The band edge of a layered potential

(a) A particle on the line has H = −d²/dx² + V (ħ²/2m = 1). V is periodic, and each period has layers of widths w = (1/2, 1/2, 1/4, 1/2) and heights h = (0, 10, 8, 2). Enclose the bottom E₀ of the spectrum.
(b) As in (a), with h = (0, 10, 8, 4).
(c) As in (a), with h = (0, 10, 8, 6).

Bounds are rounded outwards (lower ones down, upper ones up), the free gap is rounded down, and the rank-one test's sum is rounded up. Percentages come from the rounded numbers as printed.

(a) The bottom belongs to a periodic function, and H ≥ V + W′ − W² for any W. The mean of V is μ = (5 + 2 + 1)/(7/4) = 32/7, an upper bound. With W′ = μ − V, W passes the interfaces at 0, 16/7, −3/7, −9/7, 0 plus a constant, so centring it gives E₀ ≥ 32/7 − (25/14)² = 271/196 > 1.382.

On one period −d²/dx² ≥ Δ(1 − |1⟩⟨1|), with Δ ≤ 4π²/(Σw)², the free gap, and |1⟩ the normalized constant. By Cauchy–Schwarz, H ≥ E if E < Δ and Σw/(h + Δ − E) ≤ Σw/Δ. Here 64π²/49 > 25/2 = Δ, and E = 33/10 passes the rank-one test: 5/92 + 5/192 + 5/344 + 5/112 ≤ 0.13957 ≤ 7/50. So E₀ ≥ 33/10 = 3.3.

For an upper bound let g be periodic with mean zero and g″ = V − μ, so that ∫Vg = −∫g′². At depth t in each layer, the first-order correction is
  g = 3/8 + 2t/7 − 16t²/7: ∫g′² = 86/147, ∫g² = 3887/94080
  g = −3/56 − 2t + 19t²/7: ∫g′² = 151/294, ∫g² = 5567/94080
  g = −3/8 + 5t/7 + 12t²/7: ∫g′² = 67/196, ∫g² = 3263/188160
  g = −5/56 + 11t/7 − 9t²/7: ∫g′² = 1/2, ∫g² = 2687/94080
In all ∫g′² = 163/84, ∫g² = 787/5376 and ∫(V − μ)g² = 29/245. So 1 + (4/5)g gives E₀ ≤ 32/7 + (−326/175 + 464/6125)/(7/4 + 787/8400) < 3.603.

So 3.300 ≤ E₀ ≤ 3.603, a gap of 31% of the depth below V's mean (0.984). Numerically (uncertified) E₀ ≈ 3.5871. On the same scale the lower bounds 1.382 and 3.300 miss it by 224% and 29%, and the upper bounds 4.572 and 3.603 by 100% and 1.6%.

(b) The mean of V is μ = (5 + 2 + 2)/(7/4) = 36/7, an upper bound. With W′ = μ − V, W passes the interfaces at 0, 18/7, 1/7, −4/7, 0 plus a constant, so centring it gives E₀ ≥ 36/7 − (11/7)² = 131/49 > 2.673.

Here 64π²/49 > 25/2 = Δ, and E = 23/6 passes the rank-one test: 3/52 + 3/112 + 3/200 + 3/76 ≤ 0.139 ≤ 7/50. So E₀ ≥ 23/6 > 3.833.

At depth t in each layer, the first-order correction is
  g = 37/112 + 9t/14 − 18t²/7: ∫g′² = 27/56, ∫g² = 5489/125440
  g = 1/112 − 27t/14 + 17t²/7: ∫g′² = 589/1176, ∫g² = 16187/376320
  g = −39/112 + t/2 + 10t²/7: ∫g′² = 457/2352, ∫g² = 373/21504
  g = −15/112 + 17t/14 − 4t²/7: ∫g′² = 523/1176, ∫g² = 6203/376320
In all ∫g′² = 545/336, ∫g² = 12967/107520 and ∫(V − μ)g² = 229/15680. So 1 + g gives E₀ ≤ 36/7 + (−545/336 + 229/15680)/(7/4 + 12967/107520) < 4.284.

So 3.833 ≤ E₀ ≤ 4.284, a gap of 51% of the depth below V's mean (0.876). Numerically (uncertified) E₀ ≈ 4.2664. On the same scale the lower bounds 2.673 and 3.833 miss it by 182% and 49%, and the upper bounds 5.143 and 4.284 by 100% and 2.0%.

(c) The mean of V is μ = (5 + 2 + 3)/(7/4) = 40/7, an upper bound. With W′ = μ − V, W passes the interfaces at 0, 20/7, 5/7, 1/7, 0 plus a constant, so centring it gives E₀ ≥ 40/7 − (10/7)² = 180/49 > 3.673.

Here 64π²/49 > 25/2 = Δ, and E = 13/3 passes the rank-one test: 3/49 + 3/109 + 3/194 + 3/85 ≤ 0.13951 ≤ 7/50. So E₀ ≥ 13/3 > 4.333.

At depth t in each layer, the first-order correction is
  g = 2/7 + t − 20t²/7: ∫g′² = 127/294, ∫g² = 1/21
  g = 1/14 − 13t/7 + 15t²/7: ∫g′² = 1/2, ∫g² = 71/2352
  g = −9/28 + 2t/7 + 8t²/7: ∫g′² = 13/147, ∫g² = 827/47040
  g = −5/28 + 6t/7 + t²/7: ∫g′² = 127/294, ∫g² = 17/1680
In all ∫g′² = 61/42, ∫g² = 709/6720 and ∫(V − μ)g² = −293/2940. So 1 + g gives E₀ ≤ 40/7 + (−61/42 − 293/2940)/(7/4 + 709/6720) < 4.878.

So 4.333 ≤ E₀ ≤ 4.878, a gap of 64% of the depth below V's mean (0.851). Numerically (uncertified) E₀ ≈ 4.8635. On the same scale the lower bounds 3.673 and 4.333 miss it by 140% and 62%, and the upper bounds 5.715 and 4.878 by 100% and 1.7%.